BC¹⁰⁺ at a bond length of 0.15: a lower bound from the local energy, built term by term

An electron moves around two fixed nuclei on the z axis: A, of charge 6, at z = −0.075, and B, of charge 5, at z = 0.075. Its distances are a from A and b from B. E is the ground-state energy. In atomic units, without the constant Coulomb energy between A and B,
  H = −∇²/2 + V, with V = −6/a − 5/b.
A large variational calculation gives E ≈ −46.7287 (computed), and the continuum starts at 0. The task is to prove a lower bound without a basis set.

The configurations are |a − b| ≤ 0.15 ≤ a + b. Let c = (a² + b² − 0.0225)/(2ab), the cosine of the angle between the directions to A and B. The lowest state is unique and has no nodes, so it is a function of a and b. With Δ = ∇²,
  |∇a|² = 1, |∇b|² = 1, ∇a·∇b = c, Δa = 2/a, Δb = 2/b.

The local energy of φ = exp(−S) is
  W = Hφ/φ = V + ΔS/2 − |∇S|²/2.
For any state ψ of this form, integration by parts gives ⟨ψ|H − W|ψ⟩ = ∫|∇ψ − ψ∇φ/φ|²/2 ≥ 0, so E ≥ inf W (Barta's inequality). Here S must be finite inside the region. It may have cusps, but no kink across a surface, which would add a delta function to W. W is concave in the coefficients of S, so optimizing them is a convex problem with one constraint for each configuration, and only a few constraints are active. Adding a multiple of f to S changes W at the rate Δf/2 − ∇S·∇f. It can raise the best bound by at most its coefficient times the sum of these rates, weighted by the active constraints' Lagrange multipliers. Limits are for ε → 0⁺. Where W diverges, the constraint is that its leading coefficient is not negative, and the rates are those of that coefficient. The rates use the printed coefficients. Multipliers and optimized values are only computed. The multipliers add up to 1, apart from those where W diverges, and negligible ones are left out. “Proved” means that W ≥ the bound, with its denominators cleared, was verified rigorously for all configurations by Bernstein subdivision. Proved bounds are rounded down, and the gaps and their percentages come from the bounds and E as printed.

Start with S = αa + βb, for which
  W = (α − 6)/a + (β − 5)/b − α²/2 − β²/2 − αβc.
With β = 5 and α = 6, E ≥ −60.5 is proved, which leaves a gap of 14 to the computed E.
At the optimum, the active constraints are:
  (1) a = 0.2, b = 0.35 (on the axis, on the side of A): W = −α²/2 − αβ − β²/2 + 5α + 20β/7 − 310/7, multiplier 1
  (2) a = 0.15 + ε, b = ε (at B): εW → β − 5, multiplier 8.1
  (3) a = ε, b = 0.15 + ε (at A): εW → α − 6, multiplier 6
Constraint (1) lies on a = b − 0.15, where
  W = (β − 5)/b − (α + β)²/2 + 20(α − 6)/(20b − 3).

Each new term comes from a scan of simple ones, with constants sized from the variational wave function. Every candidate in turn is added, with all the coefficients roughly optimized, and one is picked by how much of the gap it closes, with a penalty for a long Δf. The other candidates shown are sampled afterwards, favouring those that gain, but leaving out any that beat it or nearly tie. Pairs of the candidates shown are tried too, though some may be skipped. A pair is kept only if it looks clearly better than those tried that include the term picked and have no tiny coefficient. The search also tries dropping a term that it added earlier, or changing any constant in it. These tries are reported only when they are adopted.

Round 1. About 19 candidates are tried for a term γf, including these:
  f = (a − b)⁶, Δf = 12(a − b)⁵/a − 12(a − b)⁵/b + 60(1 − c)(a − b)⁴.
  f = ln(0.2 + b), Δf = 2/(b(0.2 + b)) − 1/(0.2 + b)².
  f = b/(0.2 + a), Δf = 2/(b(0.2 + a)) − 2b/(a(0.2 + a)²) − 2c/(0.2 + a)² + 2b/(0.2 + a)³.
  f = a², Δf = 6. It makes ε²W → −2γ² at a = 1/ε + 0.15, b = 1/ε, so γ = 0.
  f = (a − b)⁵, Δf = 10(a − b)⁴/a − 10(a − b)⁴/b + 40(1 − c)(a − b)³.
  f = (a − b)², Δf = 12 − 4a/b − 4b/a − 4c.
With all the coefficients optimized again:
  f | rates at (1), (2), (3) | weighted sum | best γ | bound
  (a − b)⁶ | −0.00098, −0.00046, −0.00046 | −0.0075 | −2300 | −53.9
  ln(0.2 + b) | −16, 5, 0 | 25 | no gain (meaning under about 1% of what is left to gain)
  b/(0.2 + a) | −8.0, 2.9, −3.8 | −7.3 | −0.65 | −57.1
  (a − b)⁵ | 0.00542, −0.00253, 0.00253 | 0.00011 | no gain
  (a − b)² | −0.64, −0.3, −0.3 | −4.9 | −4.1 | −48.1
Keep (a − b)², so that S = αa + βb + γ(a − b)².
With γ = −4, β = 4 and α = 5.1, E ≥ −48.1 is proved, which leaves a gap of 1.4.
At the optimum, the active constraints are:
  (1) a = 0.114, b = 0.182 (on the side of A): multiplier 0.77
  (2) a = 0.215, b = 0.08 (on the side of B): multiplier 0.23

Round 2. About 18 candidates are tried for a term δf, including these:
  f = a². It makes ε²W → −2δ² at a = 1/ε + 0.15, b = 1/ε, so δ = 0.
  f = b/(0.5 + a), Δf = 2/(b(0.5 + a)) − 2b/(a(0.5 + a)²) − 2c/(0.5 + a)² + 2b/(0.5 + a)³.
  f = ab, Δf = 2a/b + 2b/a + 2c. It makes ε²W → −2δ² at a = 1/ε + 0.15, b = 1/ε, so δ = 0.
  f = (a − b)⁶.
  f = ln(a² + b²), Δf = 12/(a² + b²) − 4a²/(a² + b²)² − 4b²/(a² + b²)² − 8abc/(a² + b²)².
  f = ln(0.2 + a), Δf = 2/(a(0.2 + a)) − 1/(0.2 + a)².
  f = 1/(a + b), Δf = −9/(200ab(a + b)³).
With all the coefficients optimized again:
  f | rates at (1), (2) | weighted sum | best δ | bound
  b/(0.5 + a) | −3.2, 4.6 | −1.4 | −0.51 | −47.38
  (a − b)⁶ | 0.000256, −0.000838 | 0.0000044 | no gain
  ln(a² + b²) | −26, −41 | −29 | −0.018 | −47.58
  ln(0.2 + a) | −1.4, −12 | −3.8 | −0.19 | −47.50
  1/(a + b) | 120, 150 | 130 | 0.0054 | −47.43
Keep b/(0.5 + a), so that S = αa + βb + γ(a − b)² + δb/(0.5 + a).
With δ = −0.5, γ = −3.7, β = 4.76 and α = 4.94, E ≥ −47.41 is proved, which leaves a gap of 0.68.
At the optimum, the active constraints are:
  (1) a = 0.106, b = 0.169 (on the side of A): multiplier 0.75
  (2) a = 0.204, b = 0.054 (on the axis, on the side of B): multiplier 0.13
  (3) a = 1.05, b = 1.2 (on the axis, on the side of A): multiplier 0.12
Constraint (2) lies on a = 0.15 + b, where
  W = (10β − 3γ − 50)/(10b) + δ/(b(0.65 + b)) − δ/(0.65 + b)² − 20δb/((0.65 + b)²(3 + 20b)) + δb/(0.65 + b)³ + 2(10α + 3γ − 60)/(3 + 20b) − (α + β + δ/(0.65 + b) − δb/(0.65 + b)²)²/2.

Round 3. About 17 candidates are tried for a term ηf, including these:
  f = 1/(a + b).
  f = ln(0.05 + a), Δf = 2/(a(0.05 + a)) − 1/(0.05 + a)².
  f = (a − b)⁵.
  f = a²/(0.1 + a²), Δf = 6/(0.1 + a²) − 14a²/(0.1 + a²)² + 8a⁴/(0.1 + a²)³.
  f = b/(0.05 + a), Δf = 2/(b(0.05 + a)) − 2b/(a(0.05 + a)²) − 2c/(0.05 + a)² + 2b/(0.05 + a)³.
  f = a². It makes ε²W → −2η² at a = 1/ε + 0.15, b = 1/ε, so η = 0.
With all the coefficients optimized again:
  f | rates at (1), (2), (3) | weighted sum | best η | bound
  1/(a + b) | 120, 150, 3.8 | 110 | 0.0026 | −47.13
  ln(0.05 + a) | −6.9, −24, −8.3 | −9.3 | −0.022 | −47.21
  (a − b)⁵ | −0.0024, −0.034, 0.00030 | −0.0062 | −29 | −47.31
  a²/(0.1 + a²) | 8.5, −9.3, −1.4 | 5.0 | 0.090 | −47.14
  b/(0.05 + a) | 8.2, 29, 0.68 | 10 | 0.0056 | −47.33
Keep 1/(a + b), so that S = αa + βb + γ(a − b)² + δb/(0.5 + a) + η/(a + b).
With η = 0.0026, δ = −0.44, γ = −3.7, β = 4.684 and α = 4.97, E ≥ −47.14 is proved, which leaves a gap of 0.41.

So far, S = 4.97a + 4.684b − 3.7(a − b)² − 0.44b/(0.5 + a) + 0.0026/(a + b)
gives E ≥ −47.14. The gap is 3.0% of the first one, and 0.88% of the binding energy. Optimized, all the terms give −47.13, and leaving out one that was added earlier would give:
  without (a − b)²: −60.5
  without b/(0.5 + a): −47.43

The search went further. Those steps are left out, as each gained little or was not proved, but they did lead to a better bound. The best one proved is E ≥ −47.04, which leaves a gap of 0.31, and comes from
  S = 5.038a + 4.6b − 3.8(a − b)² − 0.39b/(0.5 + a) + 0.003/(a + b) + 0.0046b/(0.05 + a) − 0.01a²/(0.02 + a²).